40 bosons on Haldane's sphere at 2l = 6 with V₀ and V₂ repulsion

N = 40 bosons share the 7 orbitals of one Landau level on a sphere, a finite shell with l = 3. That is the value 2l = (1/5) N − 2 of the Read–Rezayi ν = 5 state. With n_m the number of pairs of angular momentum 2l − m (m even), and Haldane's pseudopotentials V_m as coefficients,
H = n₀ + 0.75 n₂.
Bound the ground-state energy E.

Bounds are rounded outwards (lower ones down, upper ones up), and the certificate's constant down. Gaps come from the printed numbers.

The 4 numbers n_m ≥ 0 sum to 780. Spread evenly over the pair states they give 550.18, the mean energy of all 9,366,819 states. The occupations 20 0 0 0 0 0 20 of the L_z orbitals give E ≤ 415.94. An unrestricted condensate (20 ms) gives E ≤ 425.04. The best vector in 118,765 occupation states (6 s) gives E ≤ 411.34. Gaps to the best upper bound are given as shares of the 138.84 gained below that mean.

Minimizing ⟨H⟩ over mean n_m, under conditions that every state obeys, bounds E from below. The rank-k density multipole has the square G_k = 40 + 2 Σ R_k(m) n_m ≥ 0, where the 6j symbol in R_k(m) = 7(−1)^m{3 3 6−m; 3 3 k} makes it a polynomial in x = (6 − m)(7 − m)/24 − 1: R₁ = x, R₂ = (24 x² + x − 8)/15.
With G₁ alone, the minimum 376.66 has n₀ = 1130/3 and n₄ = 1210/3, where R₁ ≈ 0.750, −0.750 and G₁ = 0. Dually, with rounded multipliers, every V_m ≥ 0.4999 + 0.6667 R₁, and Σ R_k n_m ≥ −20, so E ≥ 780·0.4999 − 20·0.6667 ≥ 376.58.
With G₁, …, G₄ alone, the minimum 393.90 has n₀ ≈ 393.90, n₄ = 848/3 and n₆ = 724/7, where R₄ ≈ 0.045, −0.500, 1.000 and G₁ = G₄ = 0. Dually, again with rounded multipliers, every V_m ≥ 0.5237 + 0.6286 R₁ + 0.1048 R₄, so E ≥ 780·0.5237 − 20·0.7334 ≥ 393.81.
Each row gives the bound, and the multipole that its minimum violates most, both from unrounded n_m.
conditions | E ≥ | gap | worst multipole | time
G_k, k ≤ 1 | 376.66 | 25% | G₄ = −329 | <1 ms
G_k, k ≤ 2 | 376.66 | 25% | G₄ = −329 | <1 ms
G_k, k ≤ 3 | 376.66 | 25% | G₄ = −329 | <1 ms
G_k, k ≤ 4 | 393.90 | 13% | all ≥ 0 | <1 ms

A rounded certificate for the full linear program subtracts
0.314 G₁ + 0.052 G₄
from H, leaving the constant −14.64000 and pair energies ≥ 0.52300. So E ≥ 780·0.52300 − 14.64000 ≥ 393.30. The best trial state's excess of 18.04 over that sits, by unrounded values, in n₂ (65%) and G₄ (32%), with the other 3% in smaller terms. The unrounded certificate, which isn't printed, proves the stronger 393.90.

In all, 393.90 ≤ E ≤ 411.34, with the lower bound from the unrounded certificate.

The mean n_m at each optimum, and the structure factor from all the unrounded n_m (uncertified):
m | x | spread evenly | linear program | best trial
0 | 0.75 | 362.14 | 393.90 | 380.21
2 | −0.17 | 250.71 | 0 | 41.50
4 | −0.75 | 139.29 | 282.67 | 240.18
6 | −1.00 | 27.86 | 103.43 | 118.11
G_k/40 for k = 1, …, 6, linear program: 0, 18.85, 1.47, 0, 1.87, 12.07.
Best trial: 0.00, 17.59, 0.61, 2.78, 0.78, 12.01.

With the same H and other fluxes:
2l | E ≥ | E ≤
4 | 553.71 | 553.72
5 | 451.15 | 459.68
6 | 393.90 | 411.34
7 | 369.18 | 390.88
The cusp E(5) + E(7) − 2E(6) lies between −2.35 and 62.76, which leaves its sign open.